The magnetization curve of the spin-(5/2, ½) Heisenberg bond-alternating chain

Each cell n ∈ ℤ has spins aₙ and bₙ of lengths 5/2 and ½ (ħ = 1), and

H = H₀ − h Sᶻ_total, with H₀ = Σₙ [aₙ·bₙ + 2 bₙ·aₙ₊₁].

Bound M, the ground state's Sᶻ per cell, for h ≥ 0.

Bounds on energies, M and h are rounded outwards (lower ones down, upper ones up). Widths come from the printed bounds.

Let e(h) be the ground-state energy per cell. At h = 6, the translates of

K = 0.5 a₂·b₂ + 0.5 a₃·b₃ + 0.75 b₁·a₂ + 1.25 b₂·a₃ − 2.75 aᶻ₂ − 3.25 aᶻ₃ − 1.75 bᶻ₁ − 3.25 bᶻ₂ − bᶻ₃

add up to H. The lowest sectors of K begin at −16.5952 for total Sᶻ = 7/2 (20 states), −16.332 for 9/2 (12), −15.970 for 11/2 (5) and −14.25 for 13/2 (1). So e(6) ≥ −16.596.

Below, L ≤ e comes in the same way from clusters of up to seven spins, with optimized weights. These are separate certificates, which are not printed, and L(6) = −16.56138 improves on the bound from K. A matrix-product state with ⟨H₀⟩ ≤ ε and magnetization m (both rounded safely) gives e ≤ U = ε − hm, rounded up. Reversing all spins shows that M ≥ 0 for h > 0. A ground state at h is a trial state at h′, so (h′ − h)M ≤ U(h) − L(h′), and the best h′ on each side gives the last column. A cluster certificate proves M = 3 for h > 9.001.

h | ε | m | U | L | proved M
0 | −4.5607 | 2 | −4.5607 | −4.5705 | within ±2.01
0.75 | −4.5607 | 2 | −6.0607 | −6.0628 | 1.986 to 2.001
1.5 | −4.5607 | 2 | −7.5607 | −7.5618 | 1.9972 to 2.0002
2.25 | −4.56076 | 2 | −9.06076 | −9.0614 | 1.9986 to 2.0002
3 | −4.56076 | 2 | −10.56076 | −10.5612 | 1.99930 to 2.00019
3.75 | −4.56076 | 2 | −12.06076 | −12.0611 | 1.99957 to 2.00028
4.5 | −4.56076 | 2 | −13.56076 | −13.5611 | 1.99971 to 2.00042
5.25 | −4.56076 | 2 | −15.06076 | −15.06118 | 1.99980 to 2.00076
6 | −4.56076 | 2 | −16.56076 | −16.56138 | 1.9998 to 2.0016
6.75 | −4.5607 | 2 | −18.0607 | −18.0619 | 1.9998 to 2.0055
7.5 | −4.5607 | 2 | −19.5607 | −19.5648 | 1.99 to 2.31
8.25 | −0.9655 | 2.4602 | −21.2621 | −21.289 | 2.26 to 2.66
9 | 3.75001 | 3 | −23.24999 | −23.25001 | 2.61 to 3
9.75 | 3.75 | 3 | −25.5 | −25.5 | 3

The trial energy −4.56076 − 2h exceeds L(0.75) by at most 0.00204 and L(6.75) by at most 0.00114, so 2 − 0.00204/(h − 0.75) ≤ M ≤ 2 + 0.00114/(6.75 − h) in between. For 1.875 ≤ h ≤ 5.625, this keeps M within 1.9981 to 2.0011, where 2 is 2/3 of saturation. The trial state at h = 2.25 has, averaged over n, ⟨aᶻₙ⟩ = 2.400, ⟨bᶻₙ⟩ = −0.400, ⟨aₙ·bₙ⟩ = −1.275 and ⟨bₙ·aₙ₊₁⟩ = −1.643.

At h = 3.75, the rows 2.25 and 6 give (−9.0614 + 12.06076)/1.5 ≤ M ≤ (−12.06076 + 16.56138)/2.25. That interval depends on the cluster (a run of sites in the order a₁, b₁, a₂, …) as follows. The row b₁…b₃ beats the −16.596 of K on the same cluster, because K has simple weights in place of the optimal ones.

best of up to three clusters of each length, by the sum of both L | L(2.25) | L(6) | M(3.75) | width, as a part of saturation | time
b₁a₂b₂ | −9.402 | −16.62 | 1.77 to 2.03 | 8.7% | 0.03 s
b₁…a₃ | −9.085 | −16.586 | 1.983 to 2.012 | 0.97% | 0.08 s
b₁…b₃ | −9.065 | −16.56311 | 1.9971 to 2.0011 | 0.13% | 0.07 s
b₁…a₄ | −9.0627 | −16.563 | 1.9987 to 2.0010 | 0.077% | 0.7 s
first table (up to 7 spins) | −9.0614 | −16.56138 | 1.99957 to 2.00028 | 0.024% | 1 s

The rounded table can't prove an exactly flat plateau, but it limits how wide one can be. A state of magnetization M has ⟨H₀⟩ ≥ L + hM for every row of the first table. To be a ground state it must lie at or below every trial energy, which is possible only between the fields listed here for chosen values of M.

M | ⟨H₀⟩ ≥ | lowest h | highest h
0 | −4.5705 | 0 | (−4.56076 + 4.5705)/2 ≤ 0.01
1 | −4.5705 | 0 | (−4.56076 + 4.5705)/(2 − 1) ≤ 0.01
2 | −4.5611 | 0 | (−0.9655 + 4.5611)/(2.4602 − 2) ≤ 7.82